The total spin of the ground state of a Heisenberg magnet on a triangle with a tail

Site i has spin sᵢ and spin vector Sᵢ (ħ = 1). How large can the total spin of a ground state be, and how much does a larger spin cost?
  (a) H = 2S₁·S₂ + S₁·S₃ + S₂·S₃ + S₃·S₄, with spin 5/2 on sites 1, 2 and 3; 1/2 on site 4
  (b) H = S₁·S₂ + S₁·S₃ + S₂·S₃ + S₃·S₄, with spin 3/2 on sites 1, 2 and 3; 2 on site 4

(a) First take the state with
  S₄ and S₃ coupled to spin 2 up, with scalar product −7/4 and ⟨S₃ᶻ⟩ = 7/3, ⟨S₄ᶻ⟩ = −1/3
  the singlet S₁·S₂ = −35/4
The moments follow from a rule: if spins p and q are coupled to total spin S with Sᶻ = S, the first has the mean z component [S(S+1) + p(p+1) − q(q+1)]/(2S + 2). A bond between separate factors of the state gives ⟨Sᵢᶻ⟩⟨Sⱼᶻ⟩. This gives ⟨H⟩ = 2·(−35/4) − 7/4 = −77/4 = −19.25.

If the spins of two groups of sites add up to p ≥ q, the scalar product of their spin vectors is at least −q(p + 1). Over all pairs of a group with total spin S, Σ Sᵢ·Sⱼ = [S(S+1) − Σ sᵢ(sᵢ+1)]/2. Two groups of sites whose spins add up to p and q have, at total spin S, a scalar product of at least [S(S+1) − p(p+1) − q(q+1)]/2. When a block's field μ equals one of its allowed values of S, S(S+1)/2 − μS is least there. A multiplet of spin 3 or more has a member with Σᵢ Sᵢᶻ ≥ 3. On it, write H as the sum of the left sides in
  (5/2)(−S₄ᶻ) ≥ −5/4
  S₁·S₂ − (S₁ + S₂)ᶻ ≥ (2 − 2·(35/4))/2 − 1 = −35/4
  (2/3)S₃·S₄ ≥ −(2/3)·(1/2)·(7/2) = −7/6
  (1/3)[S₃·S₄ − 3(S₃ + S₄)ᶻ] ≥ (1/3)[(12 − 35/4 − 3/4)/2 − 9] = −31/12
  S₁·S₂ + S₁·S₃ + S₂·S₃ − (5/2)(S₁ + S₂ + S₃)ᶻ ≥ (35/4 − 3·(35/4))/2 − 25/4 = −15
  (7/2)Σᵢ Sᵢᶻ ≥ 21/2
The shared terms add up: −5/2 − (1/3)·3 + 7/2 = 0 for S₄ᶻ; 1 + 1 = 2 for S₁·S₂; −1 − 1·(5/2) + 7/2 = 0 for S₁ᶻ, S₂ᶻ; 2/3 + 1/3 = 1 for S₃·S₄; −(1/3)·3 − 1·(5/2) + 7/2 = 0 for S₃ᶻ. So its energy is at least −73/4 = −18.25.

Every ground state therefore has spin at most 2, and reaching spin 3 costs at least −73/4 + 77/4 = 1. Numerically (uncertified) the two energies are −20.750 and −16.250, so that is 22% of the true cost.

(b) First take the state with
  S₄ and S₃ coupled to spin 1/2 up, with scalar product −9/2 and ⟨S₃ᶻ⟩ = −1/2, ⟨S₄ᶻ⟩ = 1
  the singlet S₁·S₂ = −15/4
This gives ⟨H⟩ = −15/4 − 9/2 = −33/4 = −8.25.

A multiplet of spin 7/2 or more has a member with Σᵢ Sᵢᶻ ≥ 7/2. On it, write H as the sum of the left sides in
  (3/4)(−S₄ᶻ) ≥ −3/2
  (1/2)[S₁·S₂ − 3(S₁ + S₂)ᶻ] ≥ (1/2)[(12 − 2·(15/4))/2 − 9] = −27/8
  (1/2)[S₃·(S₁ + S₄) − 3(S₁ + S₃ + S₄)ᶻ] ≥ (1/2)[(12 − 15/4 − 63/4)/2 − 9] = −51/8
  (1/2)[S₃·(S₂ + S₄) − 3(S₂ + S₃ + S₄)ᶻ] ≥ −51/8
  (1/2)[S₁·S₂ + S₁·S₃ + S₂·S₃ − (3/2)(S₁ + S₂ + S₃)ᶻ] ≥ (1/2)[(15/4 − 3·(15/4))/2 − 9/4] = −3
  (15/4)Σᵢ Sᵢᶻ ≥ 105/8
Here −3/4 − (1/2)·3 − (1/2)·3 + 15/4 = 0 for S₄ᶻ; 1/2 + 1/2 = 1 for S₁·S₂, S₁·S₃, S₃·S₄, S₂·S₃; −(1/2)·3 − (1/2)·3 − (1/2)·(3/2) + 15/4 = 0 for S₁ᶻ, S₂ᶻ, S₃ᶻ. So its energy is at least −15/2 = −7.5.

Every ground state therefore has spin at most 5/2, and reaching spin 7/2 costs at least −15/2 + 33/4 = 3/4 = 0.75. Numerically the two energies are −8.750 and −6.750, so that is 38% of the true cost.